Temple's bound for an excited level of He₄H⁸⁺ as a piece of the body-centred cubic lattice

Nuclei 1–5, of charges 2, 2, 1, 2, 2, are fixed at (0,0,1), (1,1,0), (2,2,1), (3,3,2) and (4,2,3), in units of 1.2/√3. An electron in ℝ³, at distances r₁, …, r₅ from them, has H = −½Δ − 2/r₁ − 2/r₂ − 1/r₃ − 2/r₄ − 2/r₅ in atomic units. We enclose the lowest level E that transforms like x under C₂, about the centroid, from a trial function's mean ⟨H⟩ and variance σ².

Bounds are rounded outwards (lower ones down, upper ones up), and gaps come from the printed numbers. Each basis's ⟨H⟩ and Eckart's numerator are rounded up, and ρ and Eckart's denominator down.

The point group C₂ makes the sites within {1,5} and {2,4} equivalent. The distances, which the sums use unrounded, are
site | to 1 | to 2 | to 3 | to 4 | to 5 | others' charge/distance, summed
1 | 0 | 1.2 | 1.96 | 3.02 | 3.39 | 3.43
2 | 1.2 | 0 | 1.2 | 2.4 | 3.02 | 4.00
3 | 1.96 | 1.2 | 0 | 1.2 | 1.96 | 5.37

All trial functions below have E's symmetry. If ρ is at most the next level of that symmetry, then ⟨(H−E)(H−ρ)⟩ ≥ 0, so E ≥ ⟨H⟩ − σ²/(ρ − ⟨H⟩) once ⟨H⟩ < ρ. Birman–Schwinger with N Sturmian shells on each of the 5 sites and a bounded tail certifies these floors under the first three such levels:
N | lowest | second | third | time
2 | −9.64 | −9.24 | −6.06 | 20 ms
4 | −6.91 | −5.97 | −4.04 | 30 ms
6 | −6.33 | −5.13 | −3.85 | 80 ms
8 | −6.21 | −4.88 | −3.82 | 0.2 s
11 | −6.153 | −4.772 | −3.811 | 1.8 s
So take ρ = −4.78.

As a first trial function u, add up
e^(−0.5rᵢ²) + 6e^(−2.5rᵢ²) + 3e^(−15rᵢ²) for i = 1, and its negative for i = 5;
2e^(−0.5rᵢ²) + 10e^(−2.5rᵢ²) + 5e^(−15rᵢ²) for i = 2, and its negative for i = 4.
With T = −½Δ and V = T − H, normalized u has ⟨T⟩ = 2.28, ⟨V⟩ = 8.26, ‖Tu‖² = 16.338, 2⟨Tu,Vu⟩ = 60.804 and ⟨V²⟩ = 84.975. So ⟨H⟩ is in [−5.99, −5.98] and σ² = ‖Hu‖² − ⟨H⟩² ≈ 16.338 − 60.804 + 84.975 − 35.830, from unrounded integrals, is at most 4.68, which gives E ≥ −5.99 − 4.68/1.2 ≥ −9.89.

Now give each site Gaussians with exponents 0.05×2.5ʲ, j = 0–32 for s, 0–16 for p, 0–7 for d and 2–5 for f, and keep their combinations of that symmetry; the interval integrals take 8.9 s. Temple uses the Ritz vector, and Lehmann's bound is Temple's maximized over the basis, which grows in j or in angular momentum, whichever gives the smaller σ². The split is the percentage of σ² within 0.05 of a site, from 0.05 to 0.5, and beyond 0.5 (uncertified).
basis | size | ⟨H⟩ | σ² ≤ | split | Temple | Lehmann | its gap/(−E)
s, j≤4 | 10 | −5.883 | 5.94 | 36/53/11 | −11.27 | −10.51 | 76%
s, j≤7 | 16 | −6.044 | 3.62 | 79/15/6 | −8.91 | −8.41 | 39%
s, j≤11 | 24 | −6.049 | 0.982 | 65/12/23 | −6.83 | −6.77 | 12%
s, j≤16 | 34 | −6.049 | 0.412 | 16/28/56 | −6.38 | −6.36 | 5.1%
sp, j≤16 | 170 | −6.1186 | 0.0838 | 75/7/18 | −6.182 | −6.180 | 1.0%
sp, j≤21 | 180 | −6.1186 | 0.0276 | 25/21/54 | −6.140 | −6.138 | 0.32%
spd, j≤21 | 276 | −6.12035 | 0.00790 | 82/6/12 | −6.1263 | −6.1261 | 0.094%
spd, j≤26 | 286 | −6.12035 | 0.00212 | 32/23/45 | −6.1220 | −6.1219 | 0.025%
spdf, j≤26 | 358 | −6.120412 | 0.000853 | 79/9/12 | −6.12105 | −6.12100 | 0.0096%
spdf, j≤32 | 370 | −6.120412 | 0.000241 | 26/33/41 | −6.12060 | −6.12055 | 0.0023%
In the last row Temple's bound is 0.000241/1.34 ≈ 0.00018 under ⟨H⟩, and beats the Sturmian floor −6.153.

Raising the top exponent from 1.1×10⁷ to 1.1×10⁹ divides σ² by 3.7 and lifts Temple's bound by 0.0043, while the unrounded ⟨H⟩ moves by less than 10⁻⁹. A missing cusp costs variance in proportion to (charge × ψ)² at the site. The best ψ has |ψ| = 0.68 at {1,5}, |ψ| = 1.0 at {2,4} and |ψ| < 0.0001 at {3}, which, counting every site, predicts shares of 32%, 68% and <1%; within 0.05 of the sites, the row spd, j≤21 has 30%, 70% and <1%.

Leaving out some of the 370 functions moves the two unrounded bounds as follows:
left out | ⟨H⟩ rises by | Lehmann falls by
j>11 | 1.9×10⁻⁵ | 0.42
exponents up to 0.125 | 1.4×10⁻⁷ | 8.2×10⁻⁷
p | 0.0032 | 0.036
d | 0.0013 | 0.010
f | 5.2×10⁻⁵ | 0.00083
those on {1,5} | 0.079 | 0.055
those on {2,4} | 0.17 | 0.18
those on {3} | 0.00013 | 0.0026

The second level's floor from N = 2, −9.24, is under E itself and can't serve as ρ. With ρ = −5.97 from N = 4, Temple's last gap would be 0.0016 in place of 0.00018. Lehmann's method with two levels under ρ = −3.82 gives E ≥ −6.12049. Its floor for the second level of this symmetry, with the second Ritz value, puts that level in [−4.71271, −4.71256], which is [1.40770, 1.40793] above E. By Eckart's inequality, at most (⟨H⟩ − E)/(ρ − E) ≤ 7.8×10⁻⁵/1.34 ≤ 5.9×10⁻⁵ of the last Ritz vector's squared norm lies outside the true state. Altogether −6.12049 ≤ E ≤ −6.120412.